A sum of squares for three coupled anharmonic coordinates

(a) A particle in three dimensions has H = −∇² + V with V = x²z² + y⁴/2 + 2z⁴ + x²/4 − xy − z²/2 (ħ²/2m = 1). E₀ is its lowest energy. Enclose E₀ between a sum of squares and a Gaussian.
(b) As in (a), with V = x²z² + y⁴/2 + 4z⁴ + x²/4 − xy − z²/2.
(c) As in (a), with V = x²z² + y⁴/2 + 9z⁴ + x²/4 − xy − z²/2.

Bounds are rounded outwards (lower ones down, upper ones up). Gaps and percentages come from the rounded numbers as printed.

(a) For any real vector field W, H = ΣAᵢ†Aᵢ + U with Aᵢ = ∂ᵢ + Wᵢ and U = V + div W − |W|². So E₀ ≥ min U.

W = (x/4, y/4, z/4) has div W = 3/4 and |W|² = x²/16 + y²/16 + z²/16, so
  U = x²z² + y⁴/2 + 2z⁴ + 3x²/16 − xy − y²/16 − 9z²/16 + 3/4
    = (1/2)(y² − z²/2 − 67/48)² + (15/8)(z² − 121/360)² + x²z² + y²z²/2 + (3/16)(x − 8y/3)² − 3767/8640
and E₀ ≥ −3767/8640 > −0.436.

W = (x/6, y/3, 4z/3) has div W = 11/6 and |W|² = x²/36 + y²/9 + 16z²/9, so
  U = x²z² + y⁴/2 + 2z⁴ + 2x²/9 − xy − y²/9 − 41z²/18 + 11/6
    = (1/2)(y² − 89/72)² + 2(z² − 91/144)² + x²z² + (2/9)(x − 9y/4)² + z²/4 + 1403/5184
and E₀ ≥ 1403/5184 > 0.270.

W = (x/3 − y/3, 5y/6 − x/3, 7z/6) has div W = 7/3 and |W|² = 2x²/9 − 7xy/9 + 29y²/36 + 49z²/36, so
  U = x²z² + y⁴/2 + 2z⁴ + x²/36 − 2xy/9 − 29y²/36 − 67z²/36 + 7/3
    = (1/2)(y² − z²/12 − 5/4)² + (575/288)(z² − 59/115)² + x²z² + y²z²/12 + (1/36)(x − 4y)² + z²/12 + 425/414
and E₀ ≥ 425/414 > 1.026.

Upper bound. Let ψ² be Gaussian with covariance C = [[α, κ, 0], [κ, β, 0], [0, 0, δ]] and mean 0, so that its kinetic energy is tr C⁻¹/4. Here ⟨V⟩ = αδ + 3β²/2 + 6δ² + α/4 − κ − δ/2. With α = 1, β = 1/2, δ = 1/4 and κ = 1/4, E₀ ≤ (2/7 + 4/7 + 1) + (1/4 + 3/8 + 3/8 + 1/4 − 1/4 − 1/8) = 153/56 < 2.733.

So 1.026 ≤ E₀ ≤ 2.733, a gap of 54% of the zero-point energy (3.16). Numerically (uncertified) E₀ ≈ 2.6551. On the same scale the lower bounds −0.436, 0.270 and 1.026 miss it by 98%, 75% and 52%, and the upper by 2.5%.

(b) W = (x/6, y/6, z/6) has div W = 1/2 and |W|² = x²/36 + y²/36 + z²/36, so
  U = x²z² + y⁴/2 + 4z⁴ + 2x²/9 − xy − y²/36 − 19z²/36 + 1/2
    = (1/2)(y² − 83/72)² + 4(z² − 19/288)² + x²z² + (2/9)(x − 9y/4)² − 419/2304
and E₀ ≥ −419/2304 > −0.19.

W = (x/6, y/3, 5z/3) has div W = 13/6 and |W|² = x²/36 + y²/9 + 25z²/9, so
  U = x²z² + y⁴/2 + 4z⁴ + 2x²/9 − xy − y²/9 − 59z²/18 + 13/6
    = (1/2)(y² − 89/72)² + 4(z² − 65/144)² + x²z² + (2/9)(x − 9y/4)² + z²/3 + 677/1152
and E₀ ≥ 677/1152 > 0.58.

W = (x/3 − y/3, 5y/6 − x/3, 5z/3) has div W = 17/6 and |W|² = 2x²/9 − 7xy/9 + 29y²/36 + 25z²/9, so
  U = x²z² + y⁴/2 + 4z⁴ + x²/36 − 2xy/9 − 29y²/36 − 59z²/18 + 17/6
    = (1/2)(y² − 5/4)² + 4(z² − 59/144)² + x²z² + (1/36)(x − 4y)² + 7157/5184
and E₀ ≥ 7157/5184 > 1.38.

Upper bound. Here ⟨V⟩ = αδ + 3β²/2 + 12δ² + α/4 − κ − δ/2. With α = 1, β = 2/5, δ = 1/5 and κ = 1/5, E₀ ≤ (5/18 + 25/36 + 5/4) + (1/5 + 6/25 + 12/25 + 1/4 − 1/5 − 1/10) = 2783/900 < 3.10.

So 1.38 ≤ E₀ ≤ 3.10, a gap of 49% of the zero-point energy (3.49). Numerically (uncertified) E₀ ≈ 2.986. On the same scale the lower bounds −0.19, 0.58 and 1.38 miss it by 91%, 69% and 46%, and the upper by 3.3%.

(c) W = (x/4, y/2, 5z/2) has div W = 13/4 and |W|² = x²/16 + y²/4 + 25z²/4, so
  U = x²z² + y⁴/2 + 9z⁴ + 3x²/16 − xy − y²/4 − 27z²/4 + 13/4
    = (1/2)(y² − 19/12)² + 9(z² − 3/8)² + x²z² + (3/16)(x − 8y/3)² + 421/576
and E₀ ≥ 421/576 > 0.73.

W = (x/3 − y/3, 5y/6 − x/3, 2z) has div W = 19/6 and |W|² = 2x²/9 − 7xy/9 + 29y²/36 + 4z², so
  U = x²z² + y⁴/2 + 9z⁴ + x²/36 − 2xy/9 − 29y²/36 − 9z²/2 + 19/6
    = (1/2)(y² − 5/4)² + 9(z² − 1/4)² + x²z² + (1/36)(x − 4y)² + 175/96
and E₀ ≥ 175/96 > 1.82.

Upper bound. Here ⟨V⟩ = αδ + 3β²/2 + 27δ² + α/4 − κ − δ/2. With α = 1, β = 1/2, δ = 1/6 and κ = 1/4, E₀ ≤ (2/7 + 4/7 + 3/2) + (1/6 + 3/8 + 3/4 + 1/4 − 1/4 − 1/12) = 599/168 < 3.57.

So 1.82 ≤ E₀ ≤ 3.57, a gap of 44% of the zero-point energy (3.99). Numerically (uncertified) E₀ ≈ 3.489. On the same scale the lower bounds 0.73 and 1.82 miss it by 69% and 42%, and the upper by 2.0%.